# Squares built from the electrons' equations of motion: 4 electrons in 4 orbitals of CrO₄²⁻ with its Cr–O5 bond stretched to 2.15 Å

CrO₄²⁻, tetrahedral at the metal, with its Cr–O5 bond stretched from 1.65 to 2.15 Å. We keep 4 electrons in 4 atom-centred combinations of RHF/def2-SVP orbitals, and freeze the other 54. They are 1 = d(Cr→O5), 2 = p(O5→Cr), 3 = p(O4), 4 = d(Cr). Only the Coulomb integrals (pp|qq) are kept, and the mean field of the others is included in h.

H = Σ h_pq E_pq + ½ Σ (pq|rs) (E_pq E_rs − δ_qr E_ps), where E_pq = a†_p↑ a_q↑ + a†_p↓ a_q↓. It is defined by these rounded integrals, in units of 10 millihartree, with h_pq = h_qp and (pq|rs) = (qp|rs) = (rs|pq). Any others are zero.
h11 = −132, h22 = −76, h33 = −123, h44 = −124, h12 = 12, h13 = 5, h14 = 1, h23 = 3, h24 = 1, h34 = −9
(11|11) = 76, (11|22) = 29, (11|33) = 30, (11|44) = 67, (22|22) = 66, (22|33) = 19, (22|44) = 27, (33|33) = 73, (33|44) = 31, (44|44) = 67

Proved bounds are rounded outwards, and the gaps between them come from the printed numbers. Means, estimates and other approximate numbers below are rounded one at a time, so a list of them can miss its exact total in the last digit, and one that shows as zero may just be small. The bounds and gains that are used to compare choices come from unrounded coefficients, so a proof with rounded ones can differ from them. Choices that are combined are tuned again together, so their gains do not simply add.

The aim is to bound the lowest energy E of 4 electrons from below, with one pair of squares for each spin orbital. Write a1 = a_1↑, s1↓ = 2 a†_1↓ a_1↓ − 1, z1 = E_11 − 1, T12 = E_12 + E_21 and |A|² = A†A. In these terms,
H = −252 + 32 z1 + 32 z2 − 6.5 z3 + 34.5 z4 + 12 T12 + 5 T13 + T14 + 3 T23 + T24 − 9 T34 + 38 z1² + 33 z2² + 36.5 z3² + 33.5 z4² + 29 z1 z2 + 30 z1 z3 + 67 z1 z4 + 19 z2 z3 + 27 z2 z4 + 31 z3 z4

## A trial state

For an upper bound use a Gutzwiller state ψ. Start from the determinant with these molecular orbitals, given as unnormalized combinations of orbitals 1 to 4:
two electrons in each of (−9, 10, 1, 0) and (−2, −8, 50, 11)
Expand it in occupations of the original orbitals, and multiply each term by g_p for every doubly occupied p, with g = (0.75, 0.3, 0.4, 0.8).
Summing exactly over its determinants gives, after rounding,
⟨z⟩ ≈ (0.17, −0.11, 0.57, −0.64), with the variances (0.23, 0.20, 0.26, 0.24)
⟨T12⟩ ≈ −1.51, ⟨T13⟩ ≈ −0.42, ⟨T14⟩ ≈ −0.15, ⟨T23⟩ ≈ −0.38, ⟨T24⟩ ≈ −0.23, ⟨T34⟩ ≈ 1.42
and E ≤ −280.13.

## The squares

The commutator [a_p, H] is a sum of hops h_pq a_q, plus a_p times the potential of the other electrons. Take an operator of that form, with adjustable coefficients:
B_p = (φ_p + Δ_p s_p↓) a_p + Σ f_pq a_q, with φ_p = v_p + Σ Λ_pq z_q, and both sums over q ≠ p.
If B_p were exactly [a_p, H − μN], and removing an electron from p and adding one to it each cost a sharp energy w, measured from the chemical potential μ, then w a_p + B_p and w a_p† − B_p† would both annihilate the ground state. Scaling w and B_p together only changes the weight of their squares, so our w needn't be that energy. So let G_p be (|w a_p + B_p|² + |w a_p† − B_p†|²)/4w, plus the same with the spins exchanged. Its terms with six fermion operators cancel, and expanding gives
G_p = w/2 + ½ Σ f_pq (1 − Λ_pq/2w) T_pq + Δ_p (2 z_p² − 1) + (1 + Δ_p/w) φ_p z_p + (Σ f_pq² + Δ_p² + φ_p²)/2w ≥ 0.
We allow an f_pq only where h_pq isn't zero. Then f_pq + f_qp ≈ 2 h_pq would pay for a whole hop, though it is usually best to pay for only part. Each Δ_p takes 2 Δ_p z_p² out of the repulsion, and the constant is least when w² ≈ Σ f_pq² + Δ_p² + v_p². Whatever hopping is left over can still be bounded by filling levels, and whatever repulsion is left over can be dropped, so long as it stays positive.

## Using only each orbital's own repulsion

Begin with every Λ = 0. For charges that add up to zero, the repulsion is at least about 2.1 Σ z², so equal Δ could be at most about 1.1. Tuning all the coefficients numerically, and keeping the best of five attempts after rounding, gives
w1 = 2.5, B1 = (−0.8 + 1.1 s1↓) a1 + 2 a2 + 0.6 a3 + 0.3 a4
w2 = 25, B2 = (5.7 + 13.2 s2↓) a2 + 20.5 a1 + 4 a3 + 2.7 a4
w3 = 22.8, B3 = (−17.7 + 11 s3↓) a3 + 6 a1 + 3.7 a2 − 15.5 a4
w4 = 1, B4 = (0.8 + 0.3 s4↓) a4 + 0.1 a1 + 0.1 a2 − 0.7 a3

Expanded and rounded, without the terms that round to zero, these give
G1 ≈ 1.4 − 1.2 z1 + T12 + 0.3 T13 + 0.2 T14 + 2.2 z1²
G2 ≈ 12.3 + 8.7 z2 + 10.3 T12 + 2 T23 + 1.4 T24 + 26.4 z2²
G3 ≈ 16.3 − 26.2 z3 + 3 T13 + 1.9 T23 − 7.8 T34 + 22 z3²
G4 ≈ 0.8 + z4 + 0.1 T14 + 0.1 T24 − 0.4 T34 + 0.6 z4²

What the unrounded G leave is
H − Σ G ≈ −282.8 + 33.2 z1 + 23.3 z2 + 19.7 z3 + 33.5 z4 + 0.8 T12 + 1.7 T13 + 0.8 T14 − 0.9 T23 − 0.4 T24 − 0.9 T34 + 35.8 z1² + 6.6 z2² + 14.5 z3² + 32.9 z4² + 29 z1 z2 + 30 z1 z3 + 67 z1 z4 + 19 z2 z3 + 27 z2 z4 + 31 z3 z4
Exact elimination shows that its quadratic part W(z), before rounding, is nonnegative for charges that add up to zero, so we can drop the square W(z − m), with the tuned centre m = (−0.13, 0.18, 0.22, −0.27), which has the same sum as z. With the unrounded coefficients, that leaves a constant of at least −357.45 and a matrix of terms in the E_pq whose eigenvalues, rounded down, are 14.91, 19.08, 19.12 and 19.16. Filling the lowest gives E ≥ −357.45 + 2·14.91 + 2·19.08 = −289.47.

The lower bound is at most 9.34 below the upper bound. Evaluating each nonnegative part in ψ shows where that slack lies.

| part | slack |
| --- | --- |
| G1 | 0.11 |
| G2 | 0.43 |
| G3 | 1.26 |
| G4 | 0.03 |
| the dropped square W(z − m) | 7.03 |
| the one-electron part, above its minimum | 0.47 |
| rounding of the total and of the rows above | 0.01 |

## Adding the other orbitals' charges

The Δ are limited by the patterns of charges on which W nearly vanishes, and it is smallest on about (−1.0, 1.0, −0.9, 0.9). These squares make each charge fluctuate, but say nothing about how different charges are correlated, so the bound acts as if they fluctuated together in the cheapest way. A term Λ_pq lets G_p limit the covariance of z_p and z_q, so it should help most where the covariance that the bound assumes is furthest from that in ψ. The table has every pair. The last column is the gain from allowing that pair's two Λ (computed, allowing several squares for each orbital, and not proved).

| pair | covariance that the bound assumes | in ψ | gain |
| --- | --- | --- | --- |
| 1–2 | −0.24 | −0.18 | 0.09 |
| 1–3 | 0.22 | −0.03 | 0.72 |
| 1–4 | −0.23 | −0.01 | 3.94 |
| 2–3 | −0.21 | −0.01 | 4.38 |
| 2–4 | 0.22 | −0.01 | 0.62 |
| 3–4 | −0.20 | −0.22 | 0.12 |

A pair can help with others though not alone, so we start from all those in the table, and leave out each in turn, smallest gain first, if 90% of their combined gain remains. With several squares still allowed, all the pairs in the table would together gain about 4.68, and 2–3 alone gives 4.38 of that. Tuning again as before, with just one G for each orbital, gives
w1 = 3.1, B1 = (−1.2 + 1.6 s1↓) a1 + 2.3 a2 + 0.8 a3 + 0.9 a4
w2 = 28.9, B2 = (2.4 + 18.7 s2↓ + 10.2 z3) a2 + 21.1 a1 + 3.9 a3 + 2.3 a4
w3 = 28.9, B3 = (−24.7 + 18.3 s3↓ + 7.4 z2) a3 + 7.5 a1 + 4.1 a2 − 16.5 a4
w4 = 1, B4 = (0.6) a4 + 0.3 a1 + 0.1 a2 − 0.6 a3

Expanded and rounded, without the terms that round to zero, these give
G1 ≈ 1.7 − 1.8 z1 + 1.2 T12 + 0.4 T13 + 0.5 T14 + 3.2 z1²
G2 ≈ 10 + 4 z2 + 0.8 z3 + 10.6 T12 + 1.6 T23 + 1.2 T24 + 37.4 z2² + 1.8 z3² + 16.8 z2 z3
G3 ≈ 18.5 − 6.3 z2 − 40.3 z3 + 3.8 T13 + 1.8 T23 − 8.3 T34 + 0.9 z2² + 36.6 z3² + 12.1 z2 z3
G4 ≈ 0.9 + 0.6 z4 + 0.2 T14 + 0.1 T24 − 0.3 T34

What the unrounded G leave is
H − Σ G ≈ −283 + 33.8 z1 + 34.4 z2 + 33 z3 + 33.9 z4 + 0.3 T12 + 0.9 T13 + 0.4 T14 − 0.4 T23 − 0.2 T24 − 0.5 T34 + 34.8 z1² − 5.3 z2² − 1.9 z3² + 33.5 z4² + 29 z1 z2 + 30 z1 z3 + 67 z1 z4 − 9.9 z2 z3 + 27 z2 z4 + 31 z3 z4
Exact elimination shows that its quadratic part W(z), before rounding, is nonnegative for charges that add up to zero, so we can drop the square W(z − m), with the tuned centre m = (−0.02, −0.13, 0.05, 0.1), which has the same sum as z. With the unrounded coefficients, that leaves a constant of at least −431.19 and a matrix of terms in the E_pq whose eigenvalues, rounded down, are 35.49, 37.5, 37.53 and 37.6. Filling the lowest gives E ≥ −431.19 + 2·35.49 + 2·37.5 = −285.21.

The lower bound is at most 5.08 below the upper bound. Evaluating each nonnegative part in ψ shows where that slack lies.

| part | slack |
| --- | --- |
| G1 | 0.21 |
| G2 | 1.01 |
| G3 | 2.98 |
| G4 | 0.07 |
| the dropped square W(z − m) | 0.47 |
| the one-electron part, above its minimum | 0.34 |

## Result

So −285.21 ≤ E ≤ −280.13 is proved for this Hamiltonian. The window is 5.08 wide (about 51 millihartree). Diagonalizing in floating point gives E ≈ −280.72, which isn't part of the proof.

# The same method for the π electrons of the cation [CH2+]OC=CN

The cation C₃H₆NO⁺ (SMILES [CH2+]OC=CN, with its heavy atoms numbered from the left). Bond lengths in Å: C1–O 1.26; C3–C4 1.38; C4–N 1.31. We keep 6 electrons in 5 atom-centred combinations of RHF/6-31G* orbitals, and freeze the other 32. They are 1 = p(C1), 2 = p(O), 3 = p(C3), 4 = p(C4), 5 = p(N). Only the Coulomb integrals (pp|qq) are kept, and the mean field of the others is included in h. Off-diagonal elements of h that are smaller than 20 millihartree are dropped.

H = Σ h_pq E_pq + ½ Σ (pq|rs) (E_pq E_rs − δ_qr E_ps), where E_pq = a†_p↑ a_q↑ + a†_p↓ a_q↓. It is defined by these rounded integrals, in units of 10 millihartree, with h_pq = h_qp and (pq|rs) = (qp|rs) = (rs|pq). Any others are zero.
h11 = −162, h22 = −242, h33 = −204, h44 = −192, h55 = −197, h12 = −15, h23 = −13, h34 = −14, h35 = 2, h45 = −15
(11|11) = 62, (11|22) = 37, (11|33) = 21, (11|44) = 15, (11|55) = 11, (22|22) = 84, (22|33) = 35, (22|44) = 22, (22|55) = 15, (33|33) = 61, (33|44) = 33, (33|55) = 21, (44|44) = 64, (44|55) = 34, (55|55) = 69

The aim is to bound the lowest energy E of 6 electrons from below, with one pair of squares for each spin orbital. Write a1 = a_1↑, s1↓ = 2 a†_1↓ a_1↓ − 1, z1 = E_11 − 1, T12 = E_12 + E_21 and |A|² = A†A. In these terms,
H = −753 − 47 z1 − 91 z2 − 63.5 z3 − 56 z4 − 81.5 z5 − 15 T12 − 13 T23 − 14 T34 + 2 T35 − 15 T45 + 31 z1² + 42 z2² + 30.5 z3² + 32 z4² + 34.5 z5² + 37 z1 z2 + 21 z1 z3 + 15 z1 z4 + 11 z1 z5 + 35 z2 z3 + 22 z2 z4 + 15 z2 z5 + 33 z3 z4 + 21 z3 z5 + 34 z4 z5

## A trial state

For an upper bound use a Gutzwiller state ψ. Start from the determinant with these molecular orbitals, given as unnormalized combinations of orbitals 1 to 5:
two electrons in each of (15, 20, 4, −1, −1), (1, 0, −1, 3, 10) and (−7, 2, 20, 11, 0)
Expand it in occupations of the original orbitals, and multiply each term by g_p for every doubly occupied p, with g = (0.4, 0.9, 0.65, 0.75, 0.65).
Summing exactly over its determinants gives, after rounding,
⟨z⟩ ≈ (−0.25, 0.43, 0.34, −0.22, 0.71), with the variances (0.29, 0.30, 0.35, 0.38, 0.22)
⟨T12⟩ ≈ 1.50, ⟨T23⟩ ≈ 0.69, ⟨T34⟩ ≈ 1.39, ⟨T35⟩ ≈ −0.62, ⟨T45⟩ ≈ 1.16
and E ≤ −858.78.

## Using only each orbital's own repulsion

Begin with every Λ = 0. For charges that add up to zero, the repulsion is at least about 12.4 Σ z², so equal Δ could be at most about 6.2. Tuning all the coefficients numerically, and keeping the best of five attempts after rounding, gives
w1 = 11.5, B1 = (3.1 + 8.5 s1↓) a1 − 7.6 a2
w2 = 33.6, B2 = (−22.3 + 8.1 s2↓) a2 − 22.4 a1 − 16.1 a3
w3 = 13.3, B3 = (−3 + 6.1 s3↓) a3 − 6.3 a2 − 9.4 a4 + 2.7 a5
w4 = 14.4, B4 = (2.5 + 4.8 s4↓) a4 − 10.1 a3 − 8.8 a5
w5 = 17.5, B5 = (−16.6 + 10.5 s5↓) a5 + 3.6 a3 − 10.7 a4

Expanded and rounded, without the terms that round to zero, these give
G1 ≈ 3.3 + 5.4 z1 − 3.8 T12 + 17 z1²
G2 ≈ 28.4 − 27.7 z2 − 11.2 T12 − 8.1 T23 + 16.2 z2²
G3 ≈ 7.4 − 4.4 z3 − 3.2 T23 − 4.7 T34 + 1.4 T35 + 12.2 z3²
G4 ≈ 9.6 + 3.3 z4 − 5.1 T34 − 4.4 T45 + 9.6 z4²
G5 ≈ 12.9 − 26.6 z5 + 1.8 T35 − 5.4 T45 + 21 z5²

What the unrounded G leave is
H − Σ G ≈ −814.7 − 52.4 z1 − 63.3 z2 − 59.1 z3 − 59.3 z4 − 54.9 z5 − 1.8 T23 − 4.3 T34 − 1.2 T35 − 5.3 T45 + 14 z1² + 25.8 z2² + 18.3 z3² + 22.4 z4² + 13.5 z5² + 37 z1 z2 + 21 z1 z3 + 15 z1 z4 + 11 z1 z5 + 35 z2 z3 + 22 z2 z4 + 15 z2 z5 + 33 z3 z4 + 21 z3 z5 + 34 z4 z5
Exact elimination shows that its quadratic part W(z), before rounding, is nonnegative for charges that add up to zero, so we can drop the square W(z − m), with the tuned centre m = (−0.06, 0.45, 0.18, −0.14, 0.57), which has the same sum as z. With the unrounded coefficients, that leaves a constant of at least −671.34 and a matrix of terms in the E_pq whose eigenvalues, rounded down, are −39.81, −32.23, −29.55, −29.48 and −25.4. Filling the lowest gives E ≥ −671.34 − 2·39.81 − 2·32.23 − 2·29.55 = −874.52.

The lower bound is at most 15.74 below the upper bound.

| part | slack |
| --- | --- |
| G1 | 2.22 |
| G2 | 2.04 |
| G3 | 1.96 |
| G4 | 0.90 |
| G5 | 2.03 |
| the dropped square W(z − m) | 5.82 |
| the one-electron part, above its minimum | 0.77 |

## Adding the other orbitals' charges

The Δ are limited by the patterns of charges on which W nearly vanishes, and it is smallest on about (0.5, −0.2, −0.4, 1.0, −0.9). The table has every pair. The last column is the gain from allowing that pair's two Λ (computed, allowing several squares for each orbital, and not proved).

| pair | covariance that the bound assumes | in ψ | gain |
| --- | --- | --- | --- |
| 1–2 | −0.17 | −0.21 | 0.47 |
| 1–3 | 0.13 | −0.04 | 0.44 |
| 1–4 | −0.08 | −0.03 | 0.10 |
| 1–5 | −0.01 | −0.02 | 0.00 |
| 2–3 | −0.25 | −0.07 | 1.30 |
| 2–4 | 0.21 | −0.02 | 0.42 |
| 2–5 | −0.06 | −0.01 | 0.07 |
| 3–4 | −0.27 | −0.19 | 0.51 |
| 3–5 | 0.12 | −0.05 | 0.51 |
| 4–5 | −0.18 | −0.14 | 0.87 |

A pair can help with others though not alone, so we start from all those in the table, and leave out each in turn, smallest gain first, if 90% of their combined gain remains. With several squares still allowed, all the pairs in the table would together gain about 2.96, and 1–2, 2–3, 3–4 and 4–5 alone give 2.71 of that. Tuning again as before, with just one G for each orbital, gives
w1 = 15.3, B1 = (0.6 + 12.4 s1↓ + 7 z2) a1 − 7.6 a2
w2 = 44.7, B2 = (−31.1 + 14.8 s2↓ + 7.3 z1 + 0.6 z3) a2 − 26.3 a1 − 21.8 a3
w3 = 12.5, B3 = (−5.6 + 7.3 s3↓ + 5.8 z2 + 5.9 z4) a3 − 4.7 a2 − 6.7 a4 + 2.6 a5
w4 = 26.4, B4 = (1.3 + 9.9 s4↓ − 1.5 z3 + 7 z5) a4 − 18.8 a3 − 14.1 a5
w5 = 22.3, B5 = (−21.1 + 13.9 s5↓ + 5.4 z4) a5 + 4.6 a3 − 12.1 a4

Expanded and rounded, without the terms that round to zero, these give
G1 ≈ 2.2 + 1.1 z1 + 0.3 z2 − 2.9 T12 + 24.8 z1² + 1.6 z2² + 12.7 z1 z2
G2 ≈ 33.9 − 5.1 z1 − 41.4 z2 − 0.4 z3 − 12.1 T12 − 10.8 T23 + 0.6 z1² + 29.6 z2² + 9.7 z1 z2 + 0.1 z1 z3 + 0.8 z2 z3
G3 ≈ 5.3 − 2.6 z2 − 8.9 z3 − 2.6 z4 − 1.8 T23 − 2.6 T34 + 1.3 T35 + 1.3 z2² + 14.6 z3² + 1.4 z4² + 9.2 z2 z3 + 2.7 z2 z4 + 9.3 z3 z4
G4 ≈ 15.6 − 0.1 z3 + 1.8 z4 + 0.3 z5 − 9.7 T34 − 6.1 T45 + 19.8 z4² + 0.9 z5² − 2.1 z3 z4 − 0.4 z3 z5 + 9.6 z4 z5
G5 ≈ 15.3 − 5.1 z4 − 34.3 z5 + 2.3 T35 − 5.3 T45 + 0.7 z4² + 27.8 z5² + 8.8 z4 z5

What the unrounded G leave is
H − Σ G ≈ −825.3 − 43 z1 − 47.3 z2 − 54.1 z3 − 50 z4 − 47.6 z5 − 0.4 T23 − 1.8 T34 − 1.6 T35 − 3.6 T45 + 5.6 z1² + 9.5 z2² + 15.9 z3² + 10.2 z4² + 5.8 z5² + 14.6 z1 z2 + 20.9 z1 z3 + 15 z1 z4 + 11 z1 z5 + 25 z2 z3 + 19.3 z2 z4 + 15 z2 z5 + 25.7 z3 z4 + 21.4 z3 z5 + 15.6 z4 z5
Exact elimination shows that its quadratic part W(z), before rounding, is nonnegative for charges that add up to zero, so we can drop the square W(z − m), with the tuned centre m = (0.11, 0.38, 0.11, −0.13, 0.53), which has the same sum as z. With the unrounded coefficients, that leaves a constant of at least −674.91 and a matrix of terms in the E_pq whose eigenvalues, rounded down, are −37.88, −30.61, −30.05, −30.04 and −29.46. Filling the lowest gives E ≥ −674.91 − 2·37.88 − 2·30.61 − 2·30.05 = −871.99.

The lower bound is at most 13.21 below the upper bound.

| part | slack |
| --- | --- |
| G1 | 3.08 |
| G2 | 3.25 |
| G3 | 2.05 |
| G4 | 1.68 |
| G5 | 2.42 |
| the dropped square W(z − m) | 0.33 |
| the one-electron part, above its minimum | 0.40 |

## Result

So −871.99 ≤ E ≤ −858.78 is proved for this Hamiltonian. The window is 13.21 wide (about 132 millihartree). Diagonalizing in floating point gives E ≈ −859.23, which isn't part of the proof.

# The same method for the π electrons of oxamide

Oxamide (C₂H₄N₂O₂, SMILES NC(=O)C(N)=O, with its heavy atoms numbered from the left). Bond lengths in Å: N1–C2, C4–N5 1.34; C2–O3, C4–O6 1.22. We keep 8 electrons in 6 atom-centred combinations of RHF/6-31G orbitals, and freeze the other 38. They are 1 = p(N1), 2 = p(C2), 3 = p(O3), 4 = p(C4), 5 = p(N5), 6 = p(O6). Only the Coulomb integrals (pp|qq) are kept, and the mean field of the others is included in h. Off-diagonal elements of h that are smaller than 20 millihartree are dropped.

H = Σ h_pq E_pq + ½ Σ (pq|rs) (E_pq E_rs − δ_qr E_ps), where E_pq = a†_p↑ a_q↑ + a†_p↓ a_q↓. It is defined by these rounded integrals, in units of 10 millihartree, with h_pq = h_qp and (pq|rs) = (qp|rs) = (rs|pq). Any others are zero.
h11 = −227, h22 = −239, h33 = −230, h44 = −239, h55 = −227, h66 = −230, h12 = −14, h13 = 2, h23 = −18, h24 = −11, h45 = −14, h46 = −18, h56 = 2
(11|11) = 68, (11|22) = 34, (11|33) = 22, (11|44) = 21, (11|55) = 14, (11|66) = 19, (22|22) = 66, (22|33) = 37, (22|44) = 31, (22|55) = 21, (22|66) = 21, (33|33) = 81, (33|44) = 21, (33|55) = 19, (33|66) = 15, (44|44) = 66, (44|55) = 34, (44|66) = 37, (55|55) = 68, (55|66) = 22, (66|66) = 81

The aim is to bound the lowest energy E of 8 electrons from below, with one pair of squares for each spin orbital. Write a1 = a_1↑, s1↓ = 2 a†_1↓ a_1↓ − 1, z1 = E_11 − 1, T12 = E_12 + E_21 and |A|² = A†A. In these terms,
H = −1024 − 83 z1 − 62 z2 − 75.5 z3 − 62 z4 − 83 z5 − 75.5 z6 − 14 T12 + 2 T13 − 18 T23 − 11 T24 − 14 T45 − 18 T46 + 2 T56 + 34 z1² + 33 z2² + 40.5 z3² + 33 z4² + 34 z5² + 40.5 z6² + 34 z1 z2 + 22 z1 z3 + 21 z1 z4 + 14 z1 z5 + 19 z1 z6 + 37 z2 z3 + 31 z2 z4 + 21 z2 z5 + 21 z2 z6 + 21 z3 z4 + 19 z3 z5 + 15 z3 z6 + 34 z4 z5 + 37 z4 z6 + 22 z5 z6

## A trial state

For an upper bound use a Gutzwiller state ψ. Start from the determinant with these molecular orbitals, given as unnormalized combinations of orbitals 1 to 6:
two electrons in each of (−1, 8, 20, 1, 0, −1), (0, 1, −1, 8, −1, 20), (20, 5, −2, 1, 0, 0) and (0, 1, 0, 5, 20, −2)
Expand it in occupations of the original orbitals, and multiply each term by g_p for every doubly occupied p, with g = (0.6, 0.9, 0.5, 0.9, 0.6, 0.5).
Summing exactly over its determinants gives, after rounding,
⟨z⟩ ≈ (0.76, −0.20, 0.43, −0.20, 0.76, 0.43), with the variances (0.19, 0.39, 0.31, 0.39, 0.19, 0.31)
⟨T12⟩ ≈ 1.03, ⟨T13⟩ ≈ −0.69, ⟨T23⟩ ≈ 1.54, ⟨T24⟩ ≈ 0.34, ⟨T45⟩ ≈ 1.03, ⟨T46⟩ ≈ 1.54, ⟨T56⟩ ≈ −0.69
and E ≤ −1178.97.

## Using only each orbital's own repulsion

Begin with every Λ = 0. For charges that add up to zero, the repulsion is at least about 12.07 Σ z², so equal Δ could be at most about 6.0. Tuning all the coefficients numerically, and keeping the best of five attempts after rounding, gives
w1 = 17.1, B1 = (−18.4 + 8.8 s1↓) a1 − 8.9 a2 + 5.2 a3
w2 = 13.1, B2 = (2.2 + 3.8 s2↓) a2 − 6.8 a1 − 9.1 a3 − 4.9 a4
w3 = 21.2, B3 = (−13.7 + 11.6 s3↓) a3 + 6.4 a1 − 14.8 a2
w4 = 13.1, B4 = (2.2 + 3.8 s4↓) a4 − 4.9 a2 − 6.8 a5 − 9.1 a6
w5 = 17.1, B5 = (−18.4 + 8.8 s5↓) a5 − 8.9 a4 + 5.2 a6
w6 = 21.2, B6 = (−13.7 + 11.6 s6↓) a6 − 14.8 a4 + 6.4 a5

Expanded and rounded, without the terms that round to zero, these give
G1 ≈ 15 − 27.9 z1 − 4.5 T12 + 2.6 T13 + 17.6 z1²
G2 ≈ 9.3 + 2.8 z2 − 3.4 T12 − 4.6 T23 − 2.5 T24 + 7.6 z2²
G3 ≈ 12.7 − 21.2 z3 + 3.2 T13 − 7.4 T23 + 23.2 z3²
G4 ≈ 9.3 + 2.8 z4 − 2.5 T24 − 3.4 T45 − 4.6 T46 + 7.6 z4²
G5 ≈ 15 − 27.9 z5 − 4.5 T45 + 2.6 T56 + 17.6 z5²
G6 ≈ 12.7 − 21.2 z6 − 7.4 T46 + 3.2 T56 + 23.2 z6²

What the unrounded G leave is
H − Σ G ≈ −1098.2 − 55.1 z1 − 64.8 z2 − 54.3 z3 − 64.8 z4 − 55.1 z5 − 54.3 z6 − 6.2 T12 − 3.8 T13 − 6.1 T23 − 6.1 T24 − 6.2 T45 − 6.1 T46 − 3.8 T56 + 16.4 z1² + 25.4 z2² + 17.3 z3² + 25.4 z4² + 16.4 z5² + 17.3 z6² + 34 z1 z2 + 22 z1 z3 + 21 z1 z4 + 14 z1 z5 + 19 z1 z6 + 37 z2 z3 + 31 z2 z4 + 21 z2 z5 + 21 z2 z6 + 21 z3 z4 + 19 z3 z5 + 15 z3 z6 + 34 z4 z5 + 37 z4 z6 + 22 z5 z6
Exact elimination shows that its quadratic part W(z), before rounding, is nonnegative for charges that add up to zero, so we can drop the square W(z − m), with the tuned centre m = (0.69, −0.11, 0.42, −0.11, 0.69, 0.42), which has the same sum as z. With the unrounded coefficients, that leaves a constant of at least −1070.73 and a matrix of terms in the E_pq whose eigenvalues, rounded down, are −25.22, −20.39, −7.83, −7.82, −7.82 and −0.46. Filling the lowest gives E ≥ −1070.73 − 2·25.22 − 2·20.39 − 2·7.83 − 2·7.82 = −1193.25.

The lower bound is at most 14.28 below the upper bound.

| part | slack |
| --- | --- |
| G1 | 0.97 |
| G2 | 0.68 |
| G3 | 1.34 |
| G4 | 0.68 |
| G5 | 0.97 |
| G6 | 1.34 |
| the dropped square W(z − m) | 6.78 |
| the one-electron part, above its minimum | 1.53 |
| rounding of the total and of the rows above | −0.01 |

## Adding the other orbitals' charges

The Δ are limited by the patterns of charges on which W nearly vanishes, and it is smallest on about (−0.6, 1.0, −0.7, −1.0, 0.6, 0.7). The table has the ten pairs with the largest (pp|qq) + |h_pq|, and we try no others. The last column is the gain from allowing that pair's two Λ (computed, allowing several squares for each orbital, and not proved).

| pair | covariance that the bound assumes | in ψ | gain |
| --- | --- | --- | --- |
| 1–2 | −0.20 | −0.13 | 1.21 |
| 1–3 | 0.15 | −0.05 | 1.73 |
| 1–4 | 0.20 | 0.00 | 1.60 |
| 2–3 | −0.25 | −0.24 | 1.11 |
| 2–4 | −0.35 | −0.01 | 1.74 |
| 2–5 | 0.20 | 0.00 | 1.60 |
| 2–6 | 0.25 | 0.00 | 1.76 |
| 4–5 | −0.20 | −0.13 | 1.21 |
| 4–6 | −0.25 | −0.24 | 1.11 |
| 5–6 | 0.15 | −0.05 | 1.73 |

A pair can help with others though not alone, so we start from all those in the table, and leave out each in turn, smallest gain first, if 90% of their combined gain remains. With several squares still allowed, all the pairs in the table would together gain about 4.23, and 1–3, 2–4, 2–5, 2–6 and 5–6 alone give 3.86 of that. Tuning again as before, with just one G for each orbital, gives
w1 = 14.8, B1 = (−15.6 + 8.2 s1↓ − 2 z3) a1 − 7.6 a2 + 4.2 a3
w2 = 19.9, B2 = (2.6 + 7 s2↓ + 3.1 z4 + 0.9 z5 + 1.6 z6) a2 − 10.2 a1 − 13.7 a3 − 6.6 a4
w3 = 18.4, B3 = (−9.2 + 10.5 s3↓ − 4.1 z1) a3 + 5.4 a1 − 12.7 a2
w4 = 19.8, B4 = (3.7 + 6.9 s4↓ + 1.6 z2) a4 − 6.9 a2 − 10.1 a5 − 13.6 a6
w5 = 15.1, B5 = (−16.1 + 8.5 s5↓ − 0.8 z2 − 1.9 z6) a5 − 7.7 a4 + 4.2 a6
w6 = 18.5, B6 = (−9.7 + 10.7 s6↓ − 1.1 z2 − 3.8 z5) a6 − 12.8 a4 + 5.4 a5

Expanded and rounded, without the terms that round to zero, these give
G1 ≈ 12.2 − 24.2 z1 + 2.1 z3 − 3.8 T12 + 2.2 T13 + 16.4 z1² + 0.1 z3² − 3.1 z1 z3
G2 ≈ 12.8 + 3.5 z2 + 0.4 z4 + 0.1 z5 + 0.2 z6 − 5.1 T12 − 6.9 T23 − 3 T24 + 14 z2² + 0.2 z4² + 0.1 z6² + 4.2 z2 z4 + 1.2 z2 z5 + 2.2 z2 z6 + 0.1 z4 z5 + 0.2 z4 z6 + 0.1 z5 z6
G3 ≈ 9.2 + 2.1 z1 − 14.5 z3 + 3 T13 − 6.4 T23 + 0.5 z1² + 21 z3² − 6.4 z1 z3
G4 ≈ 13 + 0.3 z2 + 5 z4 − 3.3 T24 − 5.1 T45 − 6.8 T46 + 0.1 z2² + 13.8 z4² + 2.2 z2 z4
G5 ≈ 12.6 + 0.9 z2 − 25.2 z5 + 2 z6 − 3.9 T45 + 2.2 T56 + 17 z5² + 0.1 z6² − 1.3 z2 z5 + 0.1 z2 z6 − 3 z5 z6
G6 ≈ 9.4 + 0.6 z2 + 2 z5 − 15.3 z6 − 6.4 T46 + 3 T56 + 0.4 z5² + 21.4 z6² + 0.2 z2 z5 − 1.7 z2 z6 − 6 z5 z6

What the unrounded G leave is
H − Σ G ≈ −1093.2 − 60.8 z1 − 67.2 z2 − 63.2 z3 − 67.4 z4 − 59.9 z5 − 62.4 z6 − 5.1 T12 − 3.2 T13 − 4.8 T23 − 4.6 T24 − 5.1 T45 − 4.8 T46 − 3.2 T56 + 17.1 z1² + 18.9 z2² + 19.4 z3² + 19 z4² + 16.6 z5² + 18.9 z6² + 34 z1 z2 + 31.5 z1 z3 + 21 z1 z4 + 14 z1 z5 + 19 z1 z6 + 37 z2 z3 + 24.7 z2 z4 + 20.8 z2 z5 + 20.5 z2 z6 + 21 z3 z4 + 19 z3 z5 + 15 z3 z6 + 33.9 z4 z5 + 36.8 z4 z6 + 30.9 z5 z6
Exact elimination shows that its quadratic part W(z), before rounding, is nonnegative for charges that add up to zero, so we can drop the square W(z − m), with the tuned centre m = (0.34, 0.25, 0.41, 0.24, 0.33, 0.43), which has the same sum as z. With the unrounded coefficients, that leaves a constant of at least −1089.09 and a matrix of terms in the E_pq whose eigenvalues, rounded down, are −20.53, −16.94, −6.49, −6.46, −6.41 and −0.76. Filling the lowest gives E ≥ −1089.09 − 2·20.53 − 2·16.94 − 2·6.49 − 2·6.46 = −1189.93.

The lower bound is at most 10.96 below the upper bound.

| part | slack |
| --- | --- |
| G1 | 1.06 |
| G2 | 1.13 |
| G3 | 1.50 |
| G4 | 1.15 |
| G5 | 1.13 |
| G6 | 1.54 |
| the dropped square W(z − m) | 2.18 |
| the one-electron part, above its minimum | 1.27 |

## Result

So −1189.93 ≤ E ≤ −1178.97 is proved for this Hamiltonian. The window is 10.96 wide (about 110 millihartree). Diagonalizing in floating point gives E ≈ −1179.15, which isn't part of the proof.